Exact dimer ground states of a spin-½ chain with one dimer per cell

Each cell n ∈ ℤ has spins aₙ and bₙ of length ½ (ħ = 1), in that order. With Tₙ = aₙ + bₙ,

H = D + λV, D = Σₙ 0.5 Tₙ², V = Σₙ [bₙ·Tₙ₊₂ + aₙ·Tₙ₊₁ + bₙ·Tₙ₊₁].

Singlets on these dimers have energy 0. Bracket the range −λ₋ ≤ λ ≤ λ₊ in which no state is lower.

Bounds are rounded outwards (lower ones down, upper ones up). Percentages come from the printed bounds.

If C is a spin, or a sum of spins, outside a dimer of total spin T, and has length at most ℓ, then −r T²/2 ≤ C·T ≤ ℓ T²/2, with r = 1 for ℓ = ½ and ℓ + 1 otherwise, the triplet being the worst case. H ≥ 0 as long as each dimer's term in D pays for its terms in λV.

For λ > 0, the terms of V, grouped by dimer, obey (bₙ₋₂ + aₙ₋₁ + bₙ₋₁)·Tₙ ≥ −(5/2) Tₙ²/2, so λ₊ ≥ 2/5. H is also the sum of the translates of

0.04 T₂² + 0.38 T₃² + 0.08 T₄² + λ[0.76 b₁·T₃ + 0.24 b₂·T₄ + 0.5 a₂·T₃ + 0.5 a₃·T₄ + 0.12 b₁·T₂ + 0.52 b₂·T₃ + 0.36 b₃·T₄],

which on b₁…b₄ first turns negative at |λ| = 0.5837 for total spin ½, 0.5842 for 3/2 and 2.4061 for 5/2 (and no sooner for any other), so λ₊ ≥ 0.583.

Any state with ⟨λV⟩ < 0 wins once |λ| > ⟨D⟩/|⟨V⟩|. Trial states that gained little or nothing are left out. As a product state that repeats every cell, couple b₁ with a₂ to a singlet, so that ⟨b₁·a₂⟩ = −3/4. Per cell this has ⟨D⟩ = 3/4 and ⟨V⟩ = −3/4, so λ₊ ≤ 1. The best state of a finite run, with singlets elsewhere, gives λ₊ ≤ 0.8217 on a₁…b₃ (total spin 0), 0.7449 on a₁…b₄ (0), 0.7285 on a₁…b₅ (0) and 0.7202 on a₁…b₆ (0). The shares printed above for b₁…b₄ are rounded, so its optimized bound below is higher. Sharing each term among its copies in a cluster, equally or optimally, gives these lower bounds on λ₊:

best cluster tried of each length | equal shares | optimized | short of 0.7202 by | time
b₁…b₃ | 0.424 | 0.4999 | 31% | 0.02 s
b₁…a₄ | 0.424 | 0.4999 | 31% | 0.02 s
b₁…b₄ | 0.477 | 0.585 | 19% | 0.04 s
a₁…b₄ | 0.460 | 0.585 | 19% | 0.06 s
b₁…b₅ | 0.534 | 0.649 | 9.9% | 0.08 s
a₁…b₅ | 0.506 | 0.6499 | 9.8% | 0.2 s
b₁…b₆ | 0.568 | 0.661 | 8.2% | 0.9 s
a₁…b₆ | 0.536 | 0.661 | 8.2% | 5 s

So 0.661 ≤ λ₊ ≤ 0.7202. The lower bound comes from the row b₁…b₆, and the upper from the finite run a₁…b₆, by separate certificates that are not printed.

For λ < 0, the terms of −V, grouped by dimer, obey −(bₙ₋₂ + aₙ₋₁ + bₙ₋₁)·Tₙ ≥ −(3/2) Tₙ²/2, so λ₋ ≥ 2/3.

As a product state that repeats every cell, point a₁, b₁ up. Per cell this has ⟨D⟩ = 1 and ⟨V⟩ = 3/2, so λ₋ ≤ 2/3. So λ₋ = 2/3 exactly.